Three proposed lower bounds for one electron and charges 5 and 3/2 at R = 0.5

In atomic units and in the continuum, h = −∇²/2 − 5/r₁ − 3/(2r₂), with the centres fixed 0.5 apart. E is its lowest level.
Test these claims.
(a) exp(−5r₁ − 3r₂/2) has the local energy −109/8 − (15/2)·cos θ, with θ the angle at the electron. Where r₁ = r₂ = 0.5, θ = 60°, and the electron is mostly closer, so E ≥ −109/8 − 15/4.
(b) The 1s orbital of the first centre is that atom's exact ground state, so perturbing it to first order gives E ≥ −25/2 − (3/2)·(1 − 3.5·e^(−5))/0.5.
(c) Each centre binds the electron by at most its own 1s energy, so E ≥ −25/2 − 9/8.

Final and intermediate bounds are rounded outwards (lower ones down, upper ones up) unless marked otherwise, with their coefficients and those of P rounded in the safe direction. The gap comes from the printed bounds.

1. A bound that holds. Put ξ = (r₁ + r₂)/0.5, η = (r₂ − r₁)/0.5, x = (1 − η)/2 and ψ = (ξ + c)^σ·e^(βη − pξ)P(x), with σ = 3.25/(2p) − 1. Then hψ/ψ + 2p²/0.5² = (GP/P − f)/(2r₁r₂), where y = 1/(ξ + c),
f = σ[2pc + σ + 1 − 2(p(c² − 1) + cσ)y + (σ − 1)(c² − 1)y²] and GP = x(1 − x)(4(p² − β²)P + 4βP′ − P″) + (1 − 2x)((2β − 1.75)P − P′).
By Barta's inequality, P > 0 and GP ≥ P·max f prove that h is at least −2p²/R², with R the distance between the centres. P comes from the power series, and a polynomial is nonnegative on [0, 1] if its coefficients' running sums are.
At p = 1.4, σ = 3.25/2.8 − 1 ≈ 0.16071, and c = 0.95 gives f ≤ 0.615 − 0.005y + 0.014y² ≤ 0.617 for 0 < y ≤ 1/1.95.
With β = 0.8, P = 1 − 0.77x + 0.54x² − 0.1x³ + 0.1x⁴ has GP − 0.617P = 0.003 + 0.00659x + 0.06922x² − 0.0605x³ + 0.7541x⁴ − 0.194x⁵ − 0.528x⁶, with running sums 0.003, 0.00959, 0.07881, 0.01831, 0.77241, 0.57841, 0.05041.
So E ≥ −2·1.4²/0.5² = −15.68.

2. A trial state. Take e^(−1.33ξ)Y with Y = 1 + η + 0.7η² + 0.3η³. The volume element is (ξ² − η²)dξ dη. So for charges Z₁ and Z₂ and a decay rate w in ξ, ⟨h⟩ = 2⟨w²(ξ² − 1) + (1 − η²)Y′²/Y² − R(Z₁ + Z₂)ξ − R(Z₁ − Z₂)η⟩/(R²⟨ξ² − η²⟩), with separate averages over ξ and η. The weight e^(−2.66ξ) on ξ > 1 gives ⟨ξ⟩ = 183/133 and ⟨ξ²⟩ = 35989/17689. Also
Y² = 1 + 2η + 2.4η² + 2η³ + 1.09η⁴ + 0.42η⁵ + 0.09η⁶ and (1 − η²)Y′² = 1 + 2.8η + 2.76η² − 0.28η³ − 2.95η⁴ − 2.52η⁵ − 0.81η⁶.
The weight Y² has mean 1777/875 on |η| < 1, and gives ⟨η⟩ = 5915/10662, ⟨η²⟩ = 2570/5331 and ⟨(1 − η²)Y′²/Y²⟩ = 2125/3554. So
⟨h⟩ ≈ 2(1.33²·1.03454 + 0.597918 − 3.25·1.37594 − 1.75·0.554774)/(0.5²(2.03454 − 0.482086)), and ⟨h⟩ ≤ −15.535.

3. The claims.
(a) comes to −17.375. That's true, as E ≥ −15.68, but the argument fails. Barta's bound needs the least local energy anywhere, however unlikely the place. On the axis beyond either centre θ = 0, which gives −169/8.
(b) comes to −15.430 (rounded down), and is false: the trial state lies at least 0.105 below it. E is concave in the second charge, so its tangent is an upper bound.
(c) comes to −13.625, and is false: the trial state lies at least 1.91 below it. Each 1s energy uses the whole kinetic energy, and h has it only once.

Result: −15.68 ≤ E ≤ −15.535. The gap is 0.93% of the trial state's total binding, 15.535.